Weighted clusters for the spin-1 bilinear-biquadratic model on a 2/9-depleted kagome lattice, J = (0.4, 1, 0.2), b = 0.2

Spins 1 sit on an infinite kagome lattice with 2/9 of its sites removed. Its 2D cell has seven sites (A, B1 to B4, C1, C2), and C1(0,1) is C1 shifted by (0,1) cells. Each cell's ten bonds form three symmetry classes:
class 1, J₁ = 0.4: A–B1, A–B2, A–B3, A–B4 (making four-arm stars)
class 2, J₂ = 1: B1–C1, B2–C2, B3–C1(0,1), B4–C2(1,−1) (making three-site paths)
class 3, J₃ = 0.2: B1–B2, B3–B4 (making dimers)
H = Σ J [Sᵢ·Sⱼ + b (Sᵢ·Sⱼ)²] counts each bond once, with b = 0.2 and ħ = 1. Bound the ground-state energy per site, e.

Bounds are rounded outwards (lower ones down, upper ones up). Gaps and percentages come from the printed numbers.

Let c₁, c₂, c₃ be the means of ⟨S·S⟩ over each class and q₁, q₂, q₃ those of ⟨(S·S)²⟩ over each class. Then e = (8/35)c₁ + (4/7)c₂ + (2/35)c₃ + (8/175)q₁ + (4/35)q₂ + (2/175)q₃. One bond has S·S = −2, −1, 1 at total spin 0, 1, 2, with levels −0.48, −0.32, 0.48 in class 1; −1.2, −0.8, 1.2 in class 2; −0.24, −0.16, 0.24 in class 3. Term by term, e ≥ −(4/7) × 0.48 − (4/7) × 1.2 − (2/7) × 0.24 > −1.0286.

Any state bounds e from above. These repeat a unit along the given cell vectors, perhaps with commuting or disjoint gates on top, so that interval arithmetic can evaluate them on the infinite lattice.
optimized unit | repeated by | e ≤
seven unentangled spins | (1,0) (0,1) | −0.4146
one 7-site cluster | (1,0) (0,1) | −0.6364
one 7-site cluster joined by one 3-site gate | (1,0) (0,1) | −0.6619

For Anderson's cluster bound, spread one cell's total couplings, 1.6 for c₁, 4 for c₂, 0.4 for c₃, 0.32 for q₁, 0.8 for q₂ and 0.08 for q₃, over the matching terms in a cluster, to make an operator W. Averaged over its symmetry copies, ⟨W⟩ = 7e in the ground state, so e ≥ λ/7 for its lowest eigenvalue λ. The weights can be tuned, and other terms added with weights that cancel over equivalent places, since neither changes that average. These are five of 31 clusters tried with tuned weights, each the best trade-off of bound and simplicity in its size range, except IV, picked as a weaker contrast:
I, B1 with its three neighbours and one further site: B1, A, B2, C1, B3(0,−1)
II, B1 with its three neighbours and two further sites: B1, A, B2, C1, B3(0,−1), B3
III, B1 with its three neighbours and four further sites: B1, A, B2, C1, B4, B3, B3(0,−1), C2
IV, a class-3 bond with two of its three neighbours and four further sites: B1, B2, C1, C2, B3(0,−1), B4(−1,1), A(0,−1), A(−1,1)
V, a triangle with its four neighbours and two further sites: A, B1, B2, B3, B4, C1, C2, B3(0,−1), B4(−1,1)

The table has certified lower bounds on e, with the number of free weights in brackets. The gap is from a row's best bound to the best trial state's energy, relative to 0.8905, that state's depth below the infinite-temperature energy 8/35.
cluster | sites | bonds by class | equal weights | tuned weights | added pair terms | added four-site terms | gap | seconds
I | 5 | 2+2+1 | −0.7436 | −0.7238 (4) | none free | none free | 7.0% | <0.1
II | 6 | 3+2+1 | −0.7251 | −0.7029 (6) | none free | none free | 4.6% | 0.1
III | 8 | 4+3+2 | −0.7247 | −0.6773 (12) | −0.6764 (24) | −0.6753 (75) | 1.5% | 4
IV | 8 | 2+4+1 | −0.8205 | −0.8197 (2) | none free | none free | 18% | 0.5
V | 9 | 4+4+2 | −0.6912 | −0.6747 (6) | none free | not run | 1.4% | 1
On V, tuned weights close 56% of the gap from −0.6912 and added pair terms none. The 6 sites of II beat the 8 of IV by 0.1168.

Number the sites of III from 1 to 8. Each row's terms share its weight evenly.
for | terms | equal weight | mean in a ground state of that W | tuned weight
c₁ | 1–2 | 0.4 | −0.879 | 0.5081
c₁ | 2–3 | 0.4 | −0.642 | 0.3657
c₁ | 2–5 | 0.4 | −0.857 | 0.3631
c₁ | 2–6 | 0.4 | −0.857 | 0.3631
c₂ | 1–4 | 4/3 | −1.448 | 2.7339
c₂ | 3–8 | 4/3 | −1.914 | 0.3153
c₂ | 4–7 | 4/3 | −1.485 | 0.9508
c₃ | 1–3 | 0.2 | 0.077 | 0.2833
c₃ | 5–6 | 0.2 | −1.000 | 0.1167
q₁ | 1–2 | 0.08 | 1.796 | 0.107
q₁ | 2–3 | 0.08 | 1.663 | 0.0576
q₁ | 2–5 | 0.08 | 1.248 | 0.0777
q₁ | 2–6 | 0.08 | 1.248 | 0.0777
q₂ | 1–4 | 4/15 | 2.401 | 0.6943
q₂ | 3–8 | 4/15 | 3.743 | 0.1084
q₂ | 4–7 | 4/15 | 2.486 | −0.0027
q₃ | 1–3 | 0.04 | 1.278 | 0.1456
q₃ | 5–6 | 0.04 | 1.000 | −0.0656
Equal weights let c₂ be −1.914 on 3–8 but −1.448 on the equivalent 1–4. Tuning gives these two terms the weights 0.32 and 2.7, and both means become −1.470 in a mixture of the tuned W's lowest states. For total Sᶻ = 0, 1, 2, 3, 4, W's lowest levels are −4.7406, −4.7406, −4.7406, −4.7345, −4.1531, and no other sector goes below the least of them. With these rounded weights, interval Cholesky factorization proves W ≥ −4.7406, so e ≥ −0.6773.

The best lower bound is the table's entry for V with tuned weights, whose certificate isn't printed. So −0.6747 ≤ e ≤ −0.6619, which is 0.2473 to 0.2601 below the unentangled state's −0.4146.
uncertified mean | optimum of cluster V | best trial state | difference × coefficient in e
c₁ | −1.0649 | −1.0308 | 0.0078
c₂ | −1.4621 | −1.4473 | 0.0085
c₃ | 0.4645 | 0.5175 | 0.0030
q₁ | 1.9225 | 1.8896 | −0.0015
q₂ | 2.4282 | 2.3837 | −0.0051
q₃ | 1.0790 | 1.0743 | −0.0001
The last column adds up to 0.0126, which differs from cluster V's gap of 0.0128 owing to rounding.

Retuning cluster III, without added terms, at other values of b gives these bounds, beside some of its uncertified means:
b | e ≥ | q₁ | q₂ | q₃
−0.4 | −1.9283 | 2.24 | 2.84 | 1.09
−0.2 | −1.4942 | 2.19 | 2.77 | 1.05
0 | −1.0737 | 2.11 | 2.65 | 1.03
0.4 | −0.3482 | 1.63 | 1.29 | 1.21
0.6 | −0.1284 | 1.38 | 1.13 | 1.28
1 | 0.2561 | 1.15 | 1.02 | 1.29
Used as a trial state at another b, the original ground state has energy e + ((8/35)q₁ + (4/7)q₂ + (2/35)q₃)(b − 0.2), which can't be below that row's bound. Since e ≤ −0.6619, b = 0.4 gives (8/35)q₁ + (4/7)q₂ + (2/35)q₃ ≥ (−0.3482 + 0.6619)/0.2 ≥ 1.568 and b = 0 gives (8/35)q₁ + (4/7)q₂ + (2/35)q₃ ≤ (−1.0737 + 0.6619)/(−0.2) ≤ 2.059.